Stability against breakup of charges (+5, −1, −2, −2) of masses (10, 10, 1.5, 1)

Four point charges move in continuous three-dimensional space, with H = Σ pᵢ²/2mᵢ + Σᵢ<ⱼ qᵢqⱼ/rᵢⱼ and ħ = 1. Particles 1 to 4 have charges +5, −1, −2, −2 and masses 10, 10, 1.5, 1. E is the bottom of the spectrum, at zero total momentum. Labels such as 12 name groups of particles. Is there a bound state, and by how much?

All bounds are rounded outwards (lower ones down, upper ones up). Percentages come from the printed numbers and, except the first trial function's, are rounded down.

By the HVZ theorem the continuum starts at the lowest breakup into two fragments. A trial energy proves binding only against lower bounds on those. A fragment with no attraction counts as 0, and a pair with attraction −g/r and ν = 1/mᵢ + 1/mⱼ has −g²/(2ν). Triples are bounded below by a verified local energy (Barta) or by their pairs. Upper bounds come from Gaussians or from their own breakups. Rounded outwards:
12: g = 5, ν = 0.2, energy −62.5
13: g = 10, ν = 23/30, energy [−65.218, −65.217]
14: g = 10, ν = 1.1, energy [−45.455, −45.454]
123: [−108.866, −108.669], at least 66% below its pair 13
124: [−93.741, −93.551], at least 49% below its pair 12
134: [−86.879, −86.695], at least 32% below its pair 13

The breakups are:
fragments | their charges | energy
123 + 4 | +2, −2 | [−108.866, −108.669]
124 + 3 | +2, −2 | [−93.741, −93.551]
134 + 2 | +1, −1 | [−86.879, −86.695]
13 + 24 | +3, −3 | [−65.218, −65.217]
12 + 34 | +4, −4 | −62.5
14 + 23 | +3, −3 | [−45.455, −45.454]
234 + 1 | −5, +5 | 0
The lowest is 123 + 4. If the lowest breakup has oppositely charged fragments, their 1/r tail binds them. Here every breakup is of that type. So the system is bound whatever a trial function gives.

A first trial function is exp(−Σ aᵢⱼrᵢⱼ²), with a₁₂ = 170, a₁₃ = 33, a₁₄ = 5.8 and the rest zero. Its kinetic energy is (3/2)Σaν ≈ (3/2)(170 × 0.2 + 33 × 23/30 + 5.8 × 1.1) ≈ 98.5. Each ⟨1/r⟩ is √(8/(πΩ)), where Ω is the pair's resistance in a network of conductances aᵢⱼ: Ω₁₂ = 0.005882, Ω₁₃ = 0.03030, Ω₁₄ = 0.1724, Ω₂₃ = 0.03619, Ω₂₄ = 0.1783, Ω₃₄ = 0.2027. The potential energy is −5 × 20.81 − 10 × 9.167 − 10 × 3.843 + 2 × 8.388 + 2 × 3.779 + 4 × 3.544 ≈ −195.6. The total, about −97.1, is 11% short of −108.866.

Sums of such Gaussians, with every aᵢⱼ locally optimized as a random search adds terms, under a growing cap on their widths, give in ball arithmetic the upper bounds U. Margins are relative, and rounded down.
Gaussians | U | margin below −108.866 | below −108.669 (no proof) | seconds
1 | −98.1 | −9.89% | −9.73% | 0.01
3 | −112.1 | 2.97% | 3.15% | 0.05
8 | −117.6 | 8.02% | 8.21% | 0.2
20 | −119.339 | 9.62% | 9.81% | 0.6
60 | −119.744 | 9.99% | 10.1% | 1.9
200 | −119.778 | 10.0% | 10.2% | 9.6

U first passes −108.866 with three Gaussians. The system is bound, by at least 10.9. A separate splitting of H into triples gives E ≥ −120.81, so the binding energy is at most 12.2.

In the last trial state (⟨1/r⟩ is rounded so as to raise the energy, and ⟨r⟩ is uncertified):
pairs | qᵢqⱼ | ⟨1/r⟩ | ⟨r⟩ | ⟨r⟩ of the pair alone
12 | −5 | 24.059 | 0.0633 | 0.0600
13 | −10 | 10.781 | 0.145 | 0.115
14 | −10 | 5.6617 | 0.283 | 0.165
23 | +2 | 9.0034 | 0.157 | –
24 | +2 | 5.2371 | 0.288 | –
34 | +4 | 4.1727 | 0.332 | –